Casimir bounds for Fe₈ as an 8-site fragment of the face-centred cubic lattice

All 8 sites are Fe³⁺ (s = 5/2). H = Σ J Sᵢ·Sⱼ over 15 bonds (model values, cm⁻¹):
J = 30 on 4–5
J = 10 on 1–2, 1–3, 1–4, 2–3, 2–5, 3–4, 3–5, 4–6, 4–7, 5–6, 5–8, 6–7, 6–8, 7–8
Bound E₀, the lowest of its 1,679,616 energies, by splitting H into solvable pieces.

Bounds are rounded outwards (lower ones down, upper ones up). Gaps, the slack and its shares come from the printed numbers.

If H is a sum of pieces, E₀ is at least the sum of their lowest eigenvalues. S(A) sums the spins on the sites A, so S(A)² = Σ s(s+1) + 2Σ Sᵢ·Sⱼ. Two such spins of sizes a and b, coupled to c (written a ⊗ b → c), have S(A)·S(B) = [c(c+1) − a(a+1) − b(b+1)]/2. Images are under the 4 symmetries generated by (1 2)(4 5)(7 8) and (1 7)(2 8)(3 6).

Minimizing each bond, E₀ ≥ −14×10×(5/2)×(5/2 + 1) − 30×(5/2)×(5/2 + 1) = −1487.5. That would need S₄·S(1,3,5,6,7) = −5×8.75 = −43.75, below its minimum −33.75.

A star is a site with some of its neighbours. A linear program shares the couplings among stars:
  5 S₄·S(1,3,5,6,7) ≥ −5×(5/2)×(25/2 + 1) = −168.75; likewise S₅·S(2,3,4,6,8)
  5 S₃·S(1,2,4,5) ≥ −5×(5/2)×(10 + 1) = −137.5; likewise S₆·S(4,5,7,8)
  5 S₁·S(2,3,4) ≥ −5×(5/2)×(15/2 + 1) = −106.25; likewise S₂·S(1,3,5), S₇·S(4,6,8) and S₈·S(5,6,7)
  20 S₄·S₅ ≥ −20×(5/2)×(5/2 + 1) = −175
Pairs in several pieces get their full J: 2×5 = 10 on 1–2, 1–3, 1–4, 3–4; 20 + 2×5 = 30 on 4–5 (and pairs equivalent by symmetry). So E₀ ≥ −2×168.75 − 2×137.5 − 4×106.25 − 175 = −1212.5. No weights do better: ⟨Sᵢ·Sⱼ⟩ = −7.5 on 1–2, 1–3, 2–3, 6–7, 6–8, 7–8; −6.25 on 1–4, 2–5, 3–4, 3–5, 4–6, 4–7, 5–6, 5–8; −8.75 on 4–5 obeys all such inequalities at this energy. But it makes S(1,2,3)² = 26.25 + 2×(−3×7.5) = −18.75, below its minimum 0.75.

Adding triangles:
  7 S₄·S(1,5,7) ≥ −7×(5/2)×(15/2 + 1) = −148.75; likewise S₅·S(2,4,8)
  S₁·S(2,4) ≥ −(5/2)×(5 + 1) = −15; likewise S₂·S(1,5), S₇·S(4,8) and S₈·S(5,7)
  4 S(1,2,3)² ≥ 4×(1/2)×(3/2) = 3; likewise S(6,7,8)²
  S(1,3,4)² ≥ (1/2)×(3/2) = 0.75; likewise S(2,3,5)², S(4,6,7)² and S(5,6,8)²
  4 S(3,4,5)² ≥ 4×(1/2)×(3/2) = 3; likewise S(4,5,6)²
Pairs in several pieces get their full J: 8 + 2×1 = 10 on 1–2; 8 + 2 = 10 on 1–3, 3–4; 7 + 2 + 1 = 10 on 1–4; 2×8 + 2×7 = 30 on 4–5 (and pairs equivalent by symmetry). Subtract the squares' s(s+1) terms, 60×8.75 = 525. So E₀ ≥ −2×148.75 − 4×15 + 2×3 + 4×0.75 + 2×3 − 525 = −867.5. Bicliques such as S(1,5)·S(2,3,4) gain nothing.

S(A)², S(B)² and S(A)·S(B) commute, so mixed pieces are solvable too, bonded or not:
  5 S(1…5)² ≥ 5×(1/2)×(3/2) = 3.75; likewise S(4…8)²
  −10 S₁·S₅ ≥ −10×(5/2)×(5/2) = −62.5; likewise S₂·S₄, S₄·S₈ and S₅·S₇
  10 S₄·S₅ ≥ −10×(5/2)×(5/2 + 1) = −87.5
Pairs in several pieces get their full J: 10 − 10 = 0 on 1–5; 3×10 = 30 on 4–5 (and pairs equivalent by symmetry). Subtract the squares' s(s+1) terms, 50×8.75 = 437.5. So E₀ ≥ 2×3.75 − 4×62.5 − 87.5 − 437.5 = −767.5.

Any state's mean energy bounds E₀ from above. A collinear state with 2, 4, 8 down frustrates 1–3, 3–5, 5–6, 6–7 and gives −187.5 − 10×62.5 + 4×62.5 = −562.5. In a coupled state Sᵢ acts as gᵢS(A) (projection theorem), with g = 1 at first. Joining A to B adds the energy K times the product S(A)·S(B), where K = Σ J gᵢgⱼ over the bonds between them:
  Align S(1,5,7) to 15/2: g = 1/3.
  Align S(2,4,8) to 15/2: g = 1/3.
  Align S(3,6) to 5: g = 1/2.
  S(1,5,7) with S(2,4,8), 15/2 ⊗ 15/2 → 4: product (20 − 63.75 − 63.75)/2 = −53.75, K = 6×10×(1/3)×(1/3) + 30×(1/3)×(1/3) = 10, energy −537.5; g scales by 1/2 and 1/2.
  S(1,2,4,5,7,8) with S(3,6), 4 ⊗ 5 → 1: product (2 − 20 − 30)/2 = −24, K = 8×10×(1/6)×(1/2) = 20/3, energy −160.
So E₀ ≤ −537.5 − 160 = −697.5, with S = 1.

method | certified E₀ | relative gap to −719.83
15 bonds | ≥ −1487.50 | 107%
+ 90 stars | ≥ −1212.50 | 68%
+ 8 triangles | ≥ −867.50 | 21%
+ 15 bicliques | ≥ −867.50 | 21%
7 pieces as above | ≥ −767.50 | 6.6%
SDP, ⟨O†O⟩ ≥ 0 for O linear in the spins (10 moments, <0.1 s) | ≥ −866.98 | 20%
SDP, O quadratic (128 moments, 0.1 s) | ≥ −724.23 | 0.61%
collinear | ≤ −562.50 | 22%
coupled | ≤ −697.50 | 3.1%
matrix-product state (80 multiplets kept, S = 1, 1 s) | ≤ −719.83 | 0

Uncertified ⟨Sᵢ·Sⱼ⟩, averaged over images, in the matrix-product state (coupled state in brackets): −5.95 (−5.97) on 1–2, −2.73 (−2.00) on 1–3, −5.81 (−5.97) on 1–4, −1.15 (−2.00) on 3–4, −7.10 (−5.97) on 4–5. The last split's slack, −719.83 + 767.5 = 47.67, divides among its pieces by how far their means in that state (from unrounded correlations) exceed their minima:
piece | mean | minimum | share with images
5 S(1…5)² | 12.9 | 3.75 | 38%
10 S₄·S₅ | −71 | −87.5 | 35%
−10 S₁·S₅ | −59.28 | −62.5 | 27%